The terms of spin 3/2 of h⁷ with Coulomb repulsion on a sphere: a test of Hund's first rule by pair counting

Seven electrons occupy the 22 states of one l = 5 shell, without spin–orbit coupling. With n_λ the number of pairs of orbital angular momentum λ,
H = 100 n₀ + 24 n₁ + 26 n₂ + n₃ + 4 n₄ − 11 n₅ − 5 n₆ − 16 n₇ − 5 n₈ − 14 n₉ + 21 n₁₀,
scaled and rounded from Coulomb repulsion on a sphere's surface, less its monopole part. Bound E, the lowest of the 1,114 terms of spin 3/2, and compare it with the term that Hund's rules pick.

Bounds are rounded outwards (lower ones down, upper ones up), the certificate's collected terms down, and the distance to Hund's term up. Gaps and percentages come from the printed numbers.

Hund's term ⁸T occurs once and contains the determinant with m = 5, 4, 3, 2, 1, 0, −1 up. That has n₁ = 9/11, n₃ = 21/11, n₅ = 46/13, n₇ ≈ 5.79 and n₉ ≈ 8.95, so, from the unrounded numbers, E(⁸T) ≈ −235.23. Likewise m = 5, 4, 3, 2, 1 up and m = 5, 4 down is a ⁴(L = 24) state with n₃ ≈ 0.408, n₅ ≈ 1.51, n₆ = 39/68, n₇ ≈ 3.91, n₈ = 33/19, n₉ ≈ 9.18 and n₁₀ ≈ 3.69, so, from the unrounded numbers, E ≤ −141.2.

Minimizing ⟨H⟩ over mean n_λ ≥ 0, under conditions that every state obeys, bounds E from below. Of the 21 pairs, spin 3/2 makes Y = n₁ + n₃ + n₅ + n₇ + n₉ = S(S + 1)/2 + 3·7·5/8 = 15 triplets. So E ≥ −270.0, at n₆ = 6 and n₇ = 15. The squares of the charge and spin multipoles of rank k ≤ 10 can't be negative: G_k = 7 + 2 Σ R_k n_λ ≥ 0 and G′_k = 21 + 2 (Σ_(λ odd) − 3 Σ_(λ even)) R_k n_λ ≥ 0, with the 6j symbol R_k = 11(−1)^λ{5 5 λ; 5 5 k}. With v particles unpaired (the seniority), the quasi-spin Casimir gives n₀ = (7 − v)(17 − v)/44. The levels divide into 13 with v = 3, 181 with v = 5 and 920 with v = 7, so n₀ ≤ 14/11.

Each step imposes the violated condition that raises the bound most. Only the closest runners-up are named, and bounds come from the unrounded minima.
1. G₂ = 7 + (390 n₀ + 351 n₁ + 277 n₂ + 176 n₃ + 60 n₄ − 55 n₅ − 149 n₆ − 198 n₇ − 174 n₈ − 45 n₉ + 225 n₁₀)/195 is −12.8 there. Imposing G₂ ≥ 0 gives E ≥ −231.3, at n₄ ≈ 0.976, n₆ ≈ 5.02 and n₉ = 15. In its place, G₆ (which was −5.2) would give no gain and G′₇ (which was −3.1) would give no gain.
2. G₄ = 7 + (234 n₀ + 156 n₁ + 36 n₂ − 69 n₃ − 107 n₄ − 60 n₅ + 36 n₆ + 96 n₇ + 36 n₈ − 108 n₉ + 36 n₁₀)/117 is −6.19 there. Imposing G₄ ≥ 0 gives E ≥ −206.3, at n₃ ≈ 2.568, n₆ = 6, n₇ = 183/77 and n₉ = 915/91. In its place, G₃ (which was −2.5) would give −226.7, G₅ (which was −5.0) would give −228.2 and G′₃ (which was −6.0) would give −229.8.
3. G₅ = 7 − (156 n₀ + 78 n₁ − 22 n₂ − 72 n₃ − 40 n₄ + 33 n₅ + 59 n₆ − 6 n₇ − 66 n₈ + 45 n₉ − 9 n₁₀)/78 is −0.786 there. Imposing G₅ ≥ 0 gives E ≥ −205.6, at n₃ ≈ 2.61, n₆ ≈ 5.55, n₇ ≈ 2.37, n₈ ≈ 0.452 and n₉ ≈ 10.02. In its place, G′₃ (which was −1.9) would give −205.6.
Now all 21 hold. For a certificate, subtract the conditions with rounded multipliers, collect terms, and give all 21 pairs the lowest coefficient:
H ≥ H − 11.04 G₂ − 3.49 G₄ − 0.8832 G₅ + 10.75 (Y − 15)
≥ −269.143 + 72.706 n₀ + 11.107 n₁ + 8.994 n₂ + 3.028 n₃ + 3.341 n₄ + 5.027 n₅ + 3.029 n₆ + 3.028 n₇ + 3.029 n₈ + 3.028 n₉ + 7.085 n₁₀
≥ −269.143 + 21·3.028 ≥ −205.6.

The best S = 3/2 vector in 1,424 determinants, with n_λ ≈ 0.04, 0.45, 0.39, 0.92, 1.04, 1.84, 1.79, 3.91, 1.91, 7.88, 0.83, gives E ≤ −164.0. Its excess of 41.6 over −205.6 comes from the certificate's terms (multiplier times value in the unrounded state), led by 11.04·1.18 for G₂ (31%), 3.49·2.70 for G₄ (23%), 1.999·1.84 for n₅ (9%), 8.079·0.452 for n₁ (9%) and 4.057·0.829 for n₁₀ (8%). The linear program (4 ms) leaves a gap of 58% of 71.3, that vector's distance to ⁸T. For O cubic in the fermion operators, O†O + OO† ≥ 0 has no three-body part. These T1 and T2 conditions (0.2 s) raise the bound to −182.8 (gap 26%).
So 52.4 ≤ E − E(⁸T) ≤ 71.3, with the lower bound from the run with T1 and T2, whose own certificate isn't printed. The terms of spin 3/2 obey Hund's first rule, as is proved from step 1 on.

Lower and upper bounds on the lowest term of each spin, measured from ⁸T:
S | how many | linear program | + T1, T2 | at most
7/2 | 24 | −27.5 | −14.1 | 0.0
5/2 | 286 | 5.7 | 24.2 | 41.8
3/2 | 1,114 | 29.6 | 52.4 | 71.3
1/2 | 1,512 | 45.9 | 69.4 | 87.8
The ground state has S = 7/2, and a change of spin costs at least 24.2.